An image state above a polarizable sheet in a pressing field

A sheet with screening length r₀ = 50 gives v = 0.25/z − 0.25∫₀^∞ e^(−t) dt/(z + 25t). In atomic units H = −½ d²/dz² + V on the continuum z > 0, with a hard wall at 0 and V = −v + 0.001z. Enclose E, the second level.

Bounds are rounded outwards (lower ones down, upper ones up), and coefficients so as to raise the parabola. Gaps and percentages come from the printed numbers.

Near 0, v ≈ 0.25/z − 0.01 ln(14.04/z), and far out v ≈ 6.25/z² − 312.5/z³. Since V ≥ −0.25/z, the Coulomb level with one node, n = 2, gives E ≥ −0.25²/(2·2²) = −1/128. V is concave in z², so it lies below the parabola 0.00153 + 0.00003235z² that touches at z = 21. Its frequency is ω = √0.0000647, so E ≤ 0.00153 + 3.5ω ≤ 0.02969.

Some values, each from the unrounded v:
z | z·v | V | parabola
0.5 | 0.233 | −0.465 | 0.00154
2 | 0.206 | −0.101 | 0.00166
4 | 0.184 | −0.0420 | 0.00205
8 | 0.155 | −0.0114 | 0.00360
10 | 0.145 | −0.00452 | 0.00477
20 | 0.112 | 0.0144 | 0.0145
30 | 0.0922 | 0.0269 | 0.0306
40 | 0.0790 | 0.0380 | 0.0533
80 | 0.0511 | 0.0794 | 0.209

Temple's E ≥ ⟨H⟩ − variance/(ρ − ⟨H⟩) needs a floor ρ under all but two levels. Counting nodes in a staircase below V gives ρ = 0.0338.

Lehmann's and Ritz's bounds from z (1 + (α − 0.25)z)exp(−αz), with a geometric sequence of α chosen afresh in each row. The moments (uncertified) are Ritz's, and the variance is that of the mixture with the highest Temple bound. Gaps are relative to the last ⟨v⟩.
functions | first α | ratio | ⟨z⟩ | ⟨v⟩ | variance | lower | upper | gap/⟨v⟩ | seconds, given the α
2 | 0.2 | 1.5 | 18.8 | 0.0122 | 7.0e-6 | 0.01930 | 0.01981 | 0.034 | 0.02
3 | 0.2 | 1.3 | 17.6 | 0.0149 | 3.6e-6 | 0.01936 | 0.01959 | 0.015 | 0.02
4 | 0.2 | 1.2 | 16.8 | 0.0153 | 5.0e-6 | 0.01936 | 0.01947 | 0.0072 | 0.02
6 | 0.2 | 1.2 | 16.7 | 0.0152 | 1.1e-7 | 0.0193971 | 0.0194030 | 3.9e-4 | 0.1
9 | 0.2 | 1.2 | 16.8 | 0.0152 | 5.1e-9 | 0.01940160 | 0.01940191 | 2.0e-5 | 0.04
13 | 0.2 | 1.2 | 16.8 | 0.0152 | 1.7e-9 | 0.019401811 | 0.019401882 | 4.7e-6 | 0.06
18 | 0.1 | 1.2 | 16.8 | 0.0152 | 8.7e-11 | 0.0194018624 | 0.0194018686 | 4.1e-7 | 0.08

So 0.0194018624 ≤ E ≤ 0.0194018686. Half of the variance comes from z < 29 with two functions, and from z < 0.071 with 18. Relative to ⟨v⟩, the earlier lower bound falls short of the best upper one by 179% (Coulomb).

Some low levels:
level | parabola | lower | upper
1 | 0.00613 | −0.010100 | −0.010099
2 | 0.02969 | 0.019401 | 0.019402
3 | 0.04374 | 0.034383 | 0.034384
4 | 0.05533 | 0.046183 | 0.046189